A contact force in a cubic potential

(a) A particle on the line has H = −d²/dx² + (1/2)δ(x) + V with V = 2|x|³ (ħ²/2m = 1). Enclose its lowest energy E₀.
(b) As in (a), with H = −d²/dx² + 2δ(x) + V.
(c) As in (a), with H = −d²/dx² + 3δ(x) + V.

Bounds are rounded outwards (lower ones down, upper ones up). Gaps and percentages come from the rounded numbers as printed.

(a) The ground state is even, so work on x > 0. The energy is ∫(ψ′² + Vψ²) + (1/4)ψ(0)². Completing the square with any W gives ∫((ψ′ + Wψ)² + Uψ²), with U = V + W′ − W², plus a boundary term. The boundary term is (W(0) + 1/4)ψ(0)², so W(0) = −1/4 gives E₀ ≥ inf U.

With W = ax − 1/4, inf U is largest near a = 1.60. For W = 5x/3 − 1/4, U = 2x³ + 5/3 − (25x²/9 − 5x/6 + 1/16), and
  U − 3/2 = 2x³ − 25x²/9 + 5x/6 + 5/48 = (x − 3/4)²(2x + 13/72) + (1/24)(x − 1/4)² ≥ 0
so E₀ ≥ 3/2 = 1.5.

Upper bound. In this form of the energy a trial state needs no condition at 0. Take ψ = (1 + 3x)φ with φ = e^(−2x), so that ψ′/φ = 1 − 6x. Averaging over the normalized φ², ⟨xⁿ⁺¹⟩/⟨xⁿ⟩ = (n + 1)/4, so ⟨x⟩ = 1/4, ⟨x²⟩ = 1/8, ⟨x³⟩ = 3/32, ⟨x⁴⟩ = 3/32 and ⟨x⁵⟩ = 15/128. Then
  norm = ⟨9x² + 6x + 1⟩ = 9/8 + 3/2 + 1 = 29/8
  kinetic = ⟨36x² − 12x + 1⟩ = 9/2 − 3 + 1 = 5/2
  potential = ⟨18x⁵ + 12x⁴ + 2x³⟩ = 135/64 + 9/8 + 3/16 = 219/64
Also ψ(0)²/∫φ² = 4, so E₀ ≤ (5/2 + 219/64 + 1)/(29/8) = 443/232 < 1.910.

Take ψ = (1 + 3x + 6x²)φ with φ = e^(−3x), so that ψ′/φ = 3x − 18x². Averaging over the normalized φ², ⟨xⁿ⁺¹⟩/⟨xⁿ⟩ = (n + 1)/6, so ⟨x⟩ = 1/6, ⟨x²⟩ = 1/18, ⟨x³⟩ = 1/36, ⟨x⁴⟩ = 1/54, ⟨x⁵⟩ = 5/324, ⟨x⁶⟩ = 5/324 and ⟨x⁷⟩ = 35/1944. Then
  norm = ⟨36x⁴ + 36x³ + 21x² + 6x + 1⟩ = 2/3 + 1 + 7/6 + 1 + 1 = 29/6
  kinetic = ⟨324x⁴ − 108x³ + 9x²⟩ = 6 − 3 + 1/2 = 7/2
  potential = ⟨72x⁷ + 72x⁶ + 42x⁵ + 12x⁴ + 2x³⟩ = 35/27 + 10/9 + 35/54 + 2/9 + 1/18 = 10/3
Also ψ(0)²/∫φ² = 6, so E₀ ≤ (7/2 + 10/3 + 3/2)/(29/6) = 50/29 < 1.725.

So 1.500 ≤ E₀ ≤ 1.725, a gap of 13% of the zero-point energy. Numerically (uncertified) E₀ ≈ 1.6703. On the same scale the lower bound misses it by 10%, and the upper bounds 1.910 and 1.725 by 14% and 3.3%.

(b) The energy is ∫(ψ′² + Vψ²) + ψ(0)². The boundary term is (W(0) + 1)ψ(0)², so W(0) = −1 gives E₀ ≥ inf U.

With W = ax − 1, inf U is largest near a = 2.52. For W = 5x/2 − 1, U = 2x³ + 5/2 − (25x²/4 − 5x + 1), and
  U − 3/2 = 2x³ − 25x²/4 + 5x = 2x(x − 25/16)² + 15x/128 ≥ 0
so E₀ ≥ 3/2 = 1.5.

With W = ax/(x + 2) − 1, inf U is largest near a = 6.04. For W = 6x/(x + 2) − 1, U = 2x³ + 12/(x + 2)² − (5x − 2)²/(x + 2)², and
  (x + 2)²(U − 2) = 2x⁵ + 8x⁴ + 8x³ − 27x² + 12x = x²(x − 2/3)²(2x + 32/3) + (64/3)x(x − 3/4)² + 7x²/27 ≥ 0
so E₀ ≥ 2.

Upper bound. Take ψ = (1 + 4x)φ with φ = e^(−2x), so that ψ′/φ = 2 − 8x. Averaging over the normalized φ², ⟨xⁿ⁺¹⟩/⟨xⁿ⟩ = (n + 1)/4, so ⟨x⟩ = 1/4, ⟨x²⟩ = 1/8, ⟨x³⟩ = 3/32, ⟨x⁴⟩ = 3/32 and ⟨x⁵⟩ = 15/128. Then
  norm = ⟨16x² + 8x + 1⟩ = 2 + 2 + 1 = 5
  kinetic = ⟨64x² − 32x + 4⟩ = 8 − 8 + 4 = 4
  potential = ⟨32x⁵ + 16x⁴ + 2x³⟩ = 15/4 + 3/2 + 3/16 = 87/16
Also ψ(0)²/∫φ² = 4, so E₀ ≤ (4 + 87/16 + 4)/5 = 43/16 < 2.69.

Take ψ = (1 + 4x + 10x²)φ with φ = e^(−3x), so that ψ′/φ = −30x² + 8x + 1. Averaging over the normalized φ², ⟨xⁿ⁺¹⟩/⟨xⁿ⟩ = (n + 1)/6, so ⟨x⟩ = 1/6, ⟨x²⟩ = 1/18, ⟨x³⟩ = 1/36, ⟨x⁴⟩ = 1/54, ⟨x⁵⟩ = 5/324, ⟨x⁶⟩ = 5/324 and ⟨x⁷⟩ = 35/1944. Then
  norm = ⟨100x⁴ + 80x³ + 36x² + 8x + 1⟩ = 50/27 + 20/9 + 2 + 4/3 + 1 = 227/27
  kinetic = ⟨900x⁴ − 480x³ + 4x² + 16x + 1⟩ = 50/3 − 40/3 + 2/9 + 8/3 + 1 = 65/9
  potential = ⟨200x⁷ + 160x⁶ + 72x⁵ + 16x⁴ + 2x³⟩ = 875/243 + 200/81 + 10/9 + 8/27 + 1/18 = 3661/486
Also ψ(0)²/∫φ² = 6, so E₀ ≤ (65/9 + 3661/486 + 6)/(227/27) = 10087/4086 < 2.47.

So 2.00 ≤ E₀ ≤ 2.47, a gap of 20% of the zero-point energy. Numerically (uncertified) E₀ ≈ 2.385. On the same scale the lower bounds 1.50 and 2.00 miss it by 37% and 16%, and the upper bounds 2.69 and 2.47 by 13% and 3.6%.

(c) The energy is ∫(ψ′² + Vψ²) + (3/2)ψ(0)². The boundary term is (W(0) + 3/2)ψ(0)², so W(0) = −3/2 gives E₀ ≥ inf U.

With W = ax − 3/2, inf U is largest near a = 2.88. For W = 8x/3 − 3/2, U = 2x³ + 8/3 − (64x²/9 − 8x + 9/4), and
  U − 2/5 = 2x³ − 64x²/9 + 8x + 1/60 = 2x(x − 2)² + 8x²/9 + 1/60 ≥ 0
so E₀ ≥ 2/5 = 0.4.

With W = ax/(x + 2) − 3/2, inf U is largest near a = 8.58. For W = 17x/(2(x + 2)) − 3/2, U = 2x³ + 17/(x + 2)² − (7x − 3)²/(x + 2)², and
  (x + 2)²(U − 2) = 2x⁵ + 8x⁴ + 8x³ − 51x² + 34x = x²(x − 1)²(2x + 12) + 30x(x − 21/20)² + 37x/40 ≥ 0
so E₀ ≥ 2.

Upper bound. Take ψ = (1 + 5x)φ with φ = e^(−2x), so that ψ′/φ = 3 − 10x. Averaging over the normalized φ², ⟨xⁿ⁺¹⟩/⟨xⁿ⟩ = (n + 1)/4, so ⟨x⟩ = 1/4, ⟨x²⟩ = 1/8, ⟨x³⟩ = 3/32, ⟨x⁴⟩ = 3/32 and ⟨x⁵⟩ = 15/128. Then
  norm = ⟨25x² + 10x + 1⟩ = 25/8 + 5/2 + 1 = 53/8
  kinetic = ⟨100x² − 60x + 9⟩ = 25/2 − 15 + 9 = 13/2
  potential = ⟨50x⁵ + 20x⁴ + 2x³⟩ = 375/64 + 15/8 + 3/16 = 507/64
Also ψ(0)²/∫φ² = 4, so E₀ ≤ (13/2 + 507/64 + 6)/(53/8) = 1307/424 < 3.09.

Take ψ = (1 + 4x + 12x²)φ with φ = e^(−3x), so that ψ′/φ = −36x² + 12x + 1. Averaging over the normalized φ², ⟨xⁿ⁺¹⟩/⟨xⁿ⟩ = (n + 1)/6, so ⟨x⟩ = 1/6, ⟨x²⟩ = 1/18, ⟨x³⟩ = 1/36, ⟨x⁴⟩ = 1/54, ⟨x⁵⟩ = 5/324, ⟨x⁶⟩ = 5/324 and ⟨x⁷⟩ = 35/1944. Then
  norm = ⟨144x⁴ + 96x³ + 40x² + 8x + 1⟩ = 8/3 + 8/3 + 20/9 + 4/3 + 1 = 89/9
  kinetic = ⟨1296x⁴ − 864x³ + 72x² + 24x + 1⟩ = 24 − 24 + 4 + 4 + 1 = 9
  potential = ⟨288x⁷ + 192x⁶ + 80x⁵ + 16x⁴ + 2x³⟩ = 140/27 + 80/27 + 100/81 + 8/27 + 1/18 = 1577/162
Also ψ(0)²/∫φ² = 6, so E₀ ≤ (9 + 1577/162 + 9)/(89/9) = 4493/1602 < 2.81.

So 2.00 ≤ E₀ ≤ 2.81, a gap of 30% of the zero-point energy. Numerically (uncertified) E₀ ≈ 2.716. On the same scale the lower bounds 0.40 and 2.00 miss it by 85% and 26%, and the upper bounds 3.09 and 2.81 by 14% and 3.5%.